Ten neutrons in the 0i13/2 shell with pairing and a quadrupole force: bounds on the lowest I = 4 level

Ten neutrons occupy one j = 13/2 orbit, a finite basis of 14 states, as in the simplest model of ¹⁹²Pb on a ¹⁸²Pb core. In MeV,
H = −3 n₀ − 0.82 n₂ − 0.44 n₄ + 0.02 n₆ + 0.41 n₈ + 0.48 n₁₀ − 0.05 n₁₂,
where n_J counts the pairs of angular momentum J = 0, 2, …, 12. The pair energies are those of a quadrupole–quadrupole attraction, rounded, with a further 2 MeV of attraction for J = 0. Bound E, the lowest of the five levels with total spin I = 4.

Bounds are rounded outwards (lower ones down, upper ones up), and the certificate's collected terms down. Gaps and percentages come from the printed numbers.

⟨H⟩ depends only on the mean n_J ≥ 0, so minimizing it under any conditions that every state obeys bounds E from below. There are 10·9/2 = 45 pairs, so E ≥ 45·(−3) = −135. Written as a sum over pairs, I² fixes X = 6 n₂ + 20 n₄ + 42 n₆ + 72 n₈ + 110 n₁₀ + 156 n₁₂ at I(I + 1) + 10·8·j(j + 1) = 20 + 3900 = 3920. These sum rules give −60.88, at n₀ = 775/39 and n₁₂ = 980/39.

The square of the rank-k multipole operator (k = 2, …, 13) can't be negative. Recoupled into pairs, it is G_k = 10 + 2 Σ R_k(J) n_J ≥ 0, with R_k(J) = −14{13/2 13/2 J; 13/2 13/2 k} (a 6j symbol). The four holes form pairs too. In a channel of w = 2J + 1 states, reordering the operators counts h_J = n_J + w(1 − 2·10/14) ≥ 0 of them, so n₀ ≥ 3/7, n₂ ≥ 15/7, n₄ ≥ 27/7, n₆ ≥ 39/7, n₈ ≥ 51/7, n₁₀ ≥ 9 and n₁₂ ≥ 75/7. With v particles unpaired (the seniority), the quasi-spin Casimir gives n₀ = (10 − v)(6 − v)/28. The levels divide into 1 with v = 2 and 4 with v = 4, so n₀ ≤ 8/7.

Of these 20 inequalities the minimum violates twelve. Each step imposes the violated one that raises the bound most. Only the closest runners-up are named, and bounds come from the unrounded minima.
1. G₁₃ ≈ 10 − 2 n₀ − 1.3 n₂ − 0.4673 n₄ − 0.0885 n₆ − 0.008 n₈ − 0.0003 n₁₀ − 3×10⁻⁶ n₁₂ is −29.7 there. Imposing G₁₃ ≥ 0 gives E ≥ −12.66, at n₀ ≈ 4.04, n₆ ≈ 21.66 and n₁₂ ≈ 19.30. In its place, G₃ (which was −48) would give −18.05, n₀ ≤ 8/7 would give −20.62 and G₅ (which was −50) would give −22.22.
2. G₄ = 10 + (7956 n₀ + 3519 n₂ − 2263 n₄ − 3006 n₆ + 1494 n₈ + 2349 n₁₀ − 3861 n₁₂)/3978 is −17.0 there. Imposing G₄ ≥ 0 gives E ≥ −8.43, at n₀ ≈ 4.45, n₆ ≈ 11.23, n₈ ≈ 13.41 and n₁₂ ≈ 15.92. In its place, n₁₀ ≥ 9 would give −8.66, n₈ ≥ 51/7 would give −10.36 and n₂ ≥ 15/7 would give −10.40.
3. Imposing n₀ ≤ 8/7 gives E ≥ −4.02, at n₀ = 8/7, n₂ ≈ 0.0761, n₄ ≈ 16.29, n₁₀ ≈ 15.12 and n₁₂ ≈ 12.38. In its place, n₂ ≥ 15/7 would give −6.10.
4. Imposing n₆ ≥ 39/7 gives E ≥ −3.37, at n₀ = 8/7, n₂ ≈ 1.95, n₄ ≈ 10.02, n₆ = 39/7, n₁₀ ≈ 13.73 and n₁₂ ≈ 12.58. In its place, G₉ (which was −11) would give −3.38.
5. G₃ = 10 − (48620 n₀ + 31603 n₂ + 2105 n₄ − 19994 n₆ − 16654 n₈ + 10725 n₁₀ + 17303 n₁₂)/24310 is −6.12 there. Imposing G₃ ≥ 0 gives E ≥ −3.18, at n₀ = 8/7, n₂ ≈ 3.35, n₄ ≈ 5.98, n₆ = 39/7, n₈ ≈ 8.28, n₁₀ ≈ 5.97 and n₁₂ ≈ 14.70. In its place, n₈ ≥ 51/7 would give −3.20.
6. Imposing n₁₀ ≥ 9 gives E ≥ −2.52, at n₀ = 8/7, n₂ ≈ 4.69, n₄ ≈ 1.11, n₆ ≈ 12.04, n₈ ≈ 3.34, n₁₀ = 9 and n₁₂ ≈ 13.68. In its place, G₅ (which was −1.9) would give −2.87.
7. Imposing n₈ ≥ 51/7 gives E ≥ −1.65, at n₀ = 8/7, n₂ ≈ 2.70, n₄ ≈ 6.29, n₆ = 39/7, n₈ = 51/7, n₁₀ = 9 and n₁₂ ≈ 13.01. In its place, G₇ (which was −4.1) would give −2.25.
Now all 20 hold, and G₁₃ and G₄ are no longer tight. For a certificate, subtract the conditions with rounded multipliers, collect terms, and give all 45 pairs the lowest coefficient:
H ≥ H − 1.97 (8/7 − n₀) − 0.128 h₆ − 0.266 G₃ − 0.646 h₁₀ − 0.432 h₈ − 0.00409 (X − 3920)
≥ 20.7959 − 0.4980 n₀ − 0.4988 n₂ − 0.4988 n₄ − 0.4986 n₆ − 0.4988 n₈ − 0.4986 n₁₀ − 0.4988 n₁₂
≥ 20.7959 − 45·0.4988 ≥ −1.66. The unrounded certificate, which isn't printed, proves the stronger −1.65.
Leaving out one group at a time, the linear program falls to −3.27 without seniority, to −2.93 without the hole pairs and to −2.40 without the odd-rank G_k, and can spare the even-rank G_k.

Trial states in this sector bound E from above. The one of seniority 2, with n_J ≈ 1.14, 2.55, 4.83, 6.03, 8.44, 10.55, 11.45, gives E ≤ 0.43. One of greatest G₂, with n_J ≈ 0.46, 3.74, 4.82, 6.64, 7.59, 9.03, 12.70, gives E ≤ 0.38. The best I = 4 vector in 48 determinants (10 ms), with n_J ≈ 0.87, 2.90, 5.19, 6.24, 7.95, 9.64, 12.20, gives E ≤ 0.13. The best vector's excess of 1.79 MeV over −1.66 comes from the certificate's terms (multiplier times value in the unrounded state), led by 1.97·0.269 for (8/7 − n₀) (30%), 0.266·1.68 for G₃ (25%), 0.646·0.644 for h₁₀ (23%), 0.432·0.665 for h₈ (16%) and 0.128·0.672 for h₆ (5%). The other 1% is rounding and smaller terms.

For O of the form a†a†a† (T1) or a†a†a (T2), the three-body terms of O†O + OO† ≥ 0 cancel, which leaves 34 matrix conditions on the n_J, of size ≤ 7. Step 7 violates ten, above all T2 at rank 7/2. That one implies −119 n₀ − 42 n₂ − 23 n₄ + 137 n₆ + 45 n₈ − 18 n₁₀ − 45 n₁₂ ≥ 0, where step 7 has −50, and this cut alone gives −1.60. With all 34, a minimum (uncertified) has n_J ≈ 1.14, 2.87, 5.38, 6.43, 7.29, 9.00, 12.89.
conditions | E ≥ | gap | time
sum rules | −60.88 | 2607% | <1 ms
linear program | −1.65 | 76% | 2 ms
+ T1 | −1.65 | 76% | 20 ms
+ T2 | −1.36 | 64% | 60 ms
Gaps to the upper bound are shares of the 2.34 MeV of binding below 2.47, the mean energy of all states. So −1.36 ≤ E ≤ 0.13 MeV, with the lower bound from the T2 row, whose own certificate isn't printed.

Nearby spins have these numbers of levels, two lower bounds and upper bound.
I | levels | linear program | + T1, T2 | E ≤
0 | 2 | −3.45 | −2.97 | −2.86
2 | 4 | −1.71 | −1.42 | −1.02
3 | 1 | −0.27 | 0.07 | 1.75
4 | 5 | −1.65 | −1.36 | 0.13
5 | 3 | −0.20 | 0.14 | 1.82
6 | 5 | −1.56 | −1.25 | 0.29
7 | 3 | −0.09 | 0.28 | 1.99
8 | 6 | −1.44 | −1.03 | 0.34
The ground state lies at or below −2.86. Run on all 19 possible spins, listed or not, the linear program proves that it has I = 0, the least bound among the rest being −1.71 at I = 2.